A ground-state bootstrap for a spin-½ chain with XIX, XZ and ZX terms

Each site n ∈ ℤ has a spin ½, with Pauli matrices Xₙ, Yₙ, Zₙ, and

H = Σₙ [XₙXₙ₊₂ − 0.5 XₙZₙ₊₁ + ZₙXₙ₊₁].

Without a trial state, bound ⟨ZₙZₙ₊₂⟩ and the energy per site, e, in every translation-invariant ground state.

Bounds are rounded outwards (lower ones down, upper ones up). Widths and percentages come from the printed bounds.

A ground state is stationary and no local operator A can lower its energy, so ⟨[H, A]⟩ = 0 and ⟨A†[H, A]⟩ ≥ 0. Here

[H, Xₙ] = 2i(−0.5Xₙ₋₁Yₙ + YₙXₙ₊₁),
[H, Yₙ] = 2i(0.5Xₙ₋₁Xₙ + Zₙ₋₁Zₙ − XₙXₙ₊₁ − 0.5ZₙZₙ₊₁ + Xₙ₋₂Zₙ + ZₙXₙ₊₂),
[H, Zₙ] = 2i(−Zₙ₋₁Yₙ + 0.5YₙZₙ₊₁ − Xₙ₋₂Yₙ − YₙXₙ₊₂).

A semidefinite program over locally translation-invariant density matrices on four spins gives only ⟨ZₙZₙ₊₂⟩ ≥ −1. Each line adds one equation, or the real part of one inequality, rescaled and with its strings translated to the origin. It was picked for its gain and brevity, from up to 12 violated ones tried at that step. Its value at the previous optimum and the program's new bound follow. Any last steps that gained almost nothing are left out.
- A = 2X₁ − 2iY₁X₂ − iZ₁Y₂: ⟨17X₁Z₂ + 8Y₁Y₂ − 30Z₁X₂ − 8X₁X₃ + 8Z₁Z₃ + 8X₁Z₄⟩ ≥ 16 (was −8.00), and now ⟨ZₙZₙ₊₂⟩ ≥ −0.897.
- A = 2X₂ + iX₁Y₂: ⟨7X₁Z₂ − 10Z₁X₂ + 4X₁X₃⟩ ≥ 4 (was 3.75), and now ⟨ZₙZₙ₊₂⟩ ≥ −0.891.

Starting afresh from ⟨ZₙZₙ₊₂⟩ ≤ 1:
- A = 2X₁ − iY₁X₂: ⟨5X₁Z₂ − 14Z₁X₂⟩ ≥ 8 (was 0.00), and now ⟨ZₙZₙ₊₂⟩ ≤ 0.378.
- A = Z₁ − iY₁Z₂: ⟨2X₁Z₂ − 6X₁X₃ + 2Z₁Z₃ + 2X₁Z₄⟩ ≥ 1 (was −3.22), and now ⟨ZₙZₙ₊₂⟩ ≤ 0.292.
- A = X₁Z₂: ⟨X₁Z₂ − 2X₁X₃⟩ ≥ 0 (was −0.06), and now ⟨ZₙZₙ₊₂⟩ ≤ 0.289.

Starting afresh from e ≤ 1.113:
- A = X₁ − iY₁X₂ + iZ₁Y₂: ⟨X₁Z₂ + 4Y₁Y₂ + 18Z₁X₂ + 14X₁X₃ + 4Z₁Z₃ + 4X₁Z₄⟩ ≤ −4 (was 26.11), and now e ≤ 0.232.
- A = 2Z₁ − iX₁Y₂ − iY₁Z₂: ⟨7X₁Z₂ − Y₁Y₂ − 15X₁X₃ + 3Z₁Z₃ + 4X₁Z₄ + 2Z₁X₄⟩ ≥ 2 (was −15.25), and now e ≤ 0.115.
- A = 2X₁ − iY₁X₂: ⟨5X₁Z₂ − 14Z₁X₂⟩ ≥ 8 (was −5.84), and now e ≤ −0.390.

The state may be averaged over complex conjugation and over the Pauli strings that commute with H, which settles many equations. With the remaining ones that fit the window (for single strings A within it), and the inequalities of all A on k adjacent spins, the bounds are as follows. Widths are those of e, relative to the estimate |e| ≈ 1.48571 from the trial state below.

spins | k | equations | ⟨ZₙZₙ₊₂⟩ | e | width / |e| | time
3 | 1 | 0 | −1 to 1 | −1.673 to 0.001 | 113% | 0.04 s
4 | 2 | 0 | −0.767 to 0.248 | −1.673 to −0.567 | 74% | 0.06 s
5 | 3 | 8 | −0.516 to −0.059 | −1.565 to −0.900 | 45% | 0.2 s
6 | 4 | 24 | −0.512 to −0.178 | −1.565 to −1.080 | 33% | 4 s

A matrix-product state of bond dimension 32 has ⟨ZₙZₙ₊₂⟩ = −0.4054 and proves e ≤ −1.48571. On six spins:

conditions | ⟨ZₙZₙ₊₂⟩
equations only | −0.698 to 0.937
equations, k = 1 | −0.693 to 0.937
equations, k = 2 | −0.529 to 0.144
equations, k = 3 | −0.512 to −0.085
equations, k = 4 | −0.512 to −0.178
e ≤ −1.48571 only | −0.644 to −0.290
equations, k = 4, e ≤ −1.48571 | −0.512 to −0.350

On six spins positivity alone gives e ≥ −1.565, and commutators add nothing to these digits. Without a trial state, the best bounds are −0.512 ≤ ⟨ZₙZₙ₊₂⟩ ≤ −0.178 and −1.565 ≤ e ≤ −1.080. They come from the first table's row for six spins. The programs' certificates are not printed.